Critical couplings of the finite-range well r²(1 − r⁴)², from Birman–Schwinger traces

In the continuum in three dimensions, H = −∇² − g v(r) (ħ = 1, mass ½), with v(r) = r²(1 − r⁴)² for r < 1 and v = 0 beyond. Bound states with ℓ = 0 appear at couplings g₁ < g₂ < …. Bound the first two from the sums Tₙ = Σⱼ gⱼ⁻ⁿ, then repeat for ℓ = 1 and for ℓ = 2.

Bounds are rounded outwards (lower ones down, upper ones up). Percentages come from the printed numbers.

At zero energy the radial function is f, with f″ + 2f′/r = −g v f and f(0) = 1. It joins 1/r at r = 1 when the Jost function D(g) = f(1) + f′(1) vanishes. In f = Σ(−g)ⁿfₙ, with f₀ = 1, the step from v fₙ to fₙ₊₁ turns r^p into r^(p+2)/((p + 2)(p + 3)). With D = Σ(−g)ⁿdₙ, so that dₙ₊₁ = ∫₀¹ r v fₙ dr:

v f₀ = r² − 2r⁶ + r¹⁰
f₁ = r⁴/20 − r⁸/36 + r¹²/156
d₁ = 1/4 − 1/4 + 1/12 = 1/12 ≈ 0.08333333
v f₁ = r⁶/20 − 23r¹⁰/180 + 131r¹⁴/1170 − 19r¹⁸/468 + r²²/156
f₂ = r⁸/1440 − 23r¹²/28080 + 131r¹⁶/318240 − 19r²⁰/196560 + r²⁴/93600
d₂ = 1/160 − 23/2160 + 131/18720 − 19/9360 + 1/3744 = 47/56160 ≈ 0.0008368946
d₃ = 9041/2806876800, d₄ ≈ 6.541536×10⁻⁹

Decimals are shown rounded, and later steps use unrounded values. D is the determinant Π(1 − g/gⱼ) of a positive kernel, so T₁ = d₁, T₂ = d₁T₁ − 2d₂, and so on by Newton's identities:

T₂ = 1/144 − 47/28080 = 37/7020 ≈ 0.0052706553
T₃ = 37/84240 − 47/673920 + 9041/935625600 = 22171/58476600 ≈ 0.00037914311
T₄ ≈ 0.000031595259 − 4.4109829×10⁻⁶ + 2.6841815×10⁻⁷ − 2.6166145×10⁻⁸ ≈ 0.000027426528

Positivity means Tₙ^(−1/n) < g₁ < Tₙ₋₁/Tₙ. By Bonferroni's inequalities, the first zero of D cut off at order n is a lower bound for odd n and an upper one for even n. A validated node count gives 13.8184906 < g₁ < 13.8184907, and brackets give each printed bound's relative error, from the middle of that interval.

n | Tₙ^(−1/n) | Tₙ₋₁/Tₙ | zero at order n
1 | 12.0 (13%) | none | 12.0 (13%)
2 | 13.774 (0.32%) | 15.9 (15%) | 13.96 (1.0%)
3 | 13.8165 (0.014%) | 13.902 (0.60%) | 13.8147 (0.027%)
4 | 13.81838 (0.00080%) | 13.8240 (0.040%) | 13.818557 (0.00048%)

Four traces also define a 2×2 Ritz problem, (T₁ − gT₂)(T₃ − gT₄) = (T₂ − gT₃)², or g² − 356.2188g + 4732.179 = 0. Its roots G₁ ≈ 13.8207 and G₂ ≈ 342.40 give g₁ ≤ 13.8207, 2.5 times closer than T₃/T₄, and g₂ ≤ 343. Taking G₂⁻⁴ ≈ 7.28×10⁻¹¹ out of T₄ raises that trace's bound from 13.818385 to g₁ ≥ 13.818394, which removes 8.5% of its error. Taking G₁⁻² ≈ 0.0052353 out of T₂ gives g₂ ≥ 168, which is 10% below the node count's g₂ ≈ 186.57.

For ℓ = 1, the divisor is (p + 2)(p + 5) and D = f(1) + f′(1)/3:
v f₀ = r² − 2r⁶ + r¹⁰
f₁ = r⁴/28 − r⁸/44 + r¹²/180
d₁ = 1/12 − 1/12 + 1/36 = 1/36 ≈ 0.02777778
v f₁ = r⁶/28 − 29r¹⁰/308 + 601r¹⁴/6930 − 67r¹⁸/1980 + r²²/180
f₂ = r⁸/2464 − 29r¹²/55440 + 601r¹⁶/2106720 − 67r²⁰/910800 + r²⁴/116640
d₂ = 1/672 − 29/11088 + 601/332640 − 67/118800 + 1/12960 = 961/4989600 ≈ 0.0001926006
d₃ ≈ 5.935907×10⁻⁷, d₄ ≈ 1.029290×10⁻⁹
T₂ = 1/1296 − 961/2494800 = 241/623700 ≈ 0.0003864037
T₃ = 241/22453200 − 961/179625600 + 8806403/4945272393600 ≈ 7.164192×10⁻⁶
T₄ ≈ 1.990053×10⁻⁷ − 7.442159×10⁻⁸ + 1.648863×10⁻⁸ − 4.117160×10⁻⁹ ≈ 1.369552×10⁻⁷
Then g² − 649.8175g + 31170.87 = 0, so 51.983 ≤ g₁ ≤ 52.16 and, from T₂, 230 ≤ g₂ ≤ 598.

For ℓ = 2, the divisor is (p + 2)(p + 7) and D = f(1) + f′(1)/5:
v f₀ = r² − 2r⁶ + r¹⁰
f₁ = r⁴/36 − r⁸/52 + r¹²/204
d₁ = 1/20 − 1/20 + 1/60 = 1/60 ≈ 0.01666667
v f₁ = r⁶/36 − 35r¹⁰/468 + 283r¹⁴/3978 − 77r¹⁸/2652 + r²²/204
f₂ = r⁸/3744 − 35r¹²/95472 + 283r¹⁶/1336608 − 77r²⁰/1326000 + r²⁴/141984
d₂ = 1/1440 − 7/5616 + 283/318240 − 77/265200 + 1/24480 = 419/4773600 ≈ 0.00008777443
d₃ ≈ 2.245957×10⁻⁷, d₄ ≈ 3.386525×10⁻¹⁰
T₂ = 1/3600 − 419/2386800 = 61/596700 ≈ 0.0001022289
T₃ = 61/35802000 − 419/286416000 + 457049/678328560000 = 2983/3261195000 ≈ 9.146954×10⁻⁷
T₄ ≈ 1.5244923×10⁻⁸ − 8.973085×10⁻⁹ + 3.743261×10⁻⁹ − 1.354610×10⁻⁹ ≈ 8.660489×10⁻⁹
Then g² − 1044.126g + 98473.50 = 0, so 103.66 ≤ g₁ ≤ 104.9 and, from T₂, 298 ≤ g₂ ≤ 940.

In these two cases node counts give g₁ ≈ 51.999 and 103.82, and g₂ ≈ 275.13 and 376.34, so g₂/g₁ goes from 13.5 to 5.29 and 3.62. Bargmann's 1/T₁ now falls short of g₁ by 31% and 42%, and T₂^(−1/2) by 2.2% and 4.7%. Since 104.9 < 168, the first ℓ = 2 level binds before the second ℓ = 0 level.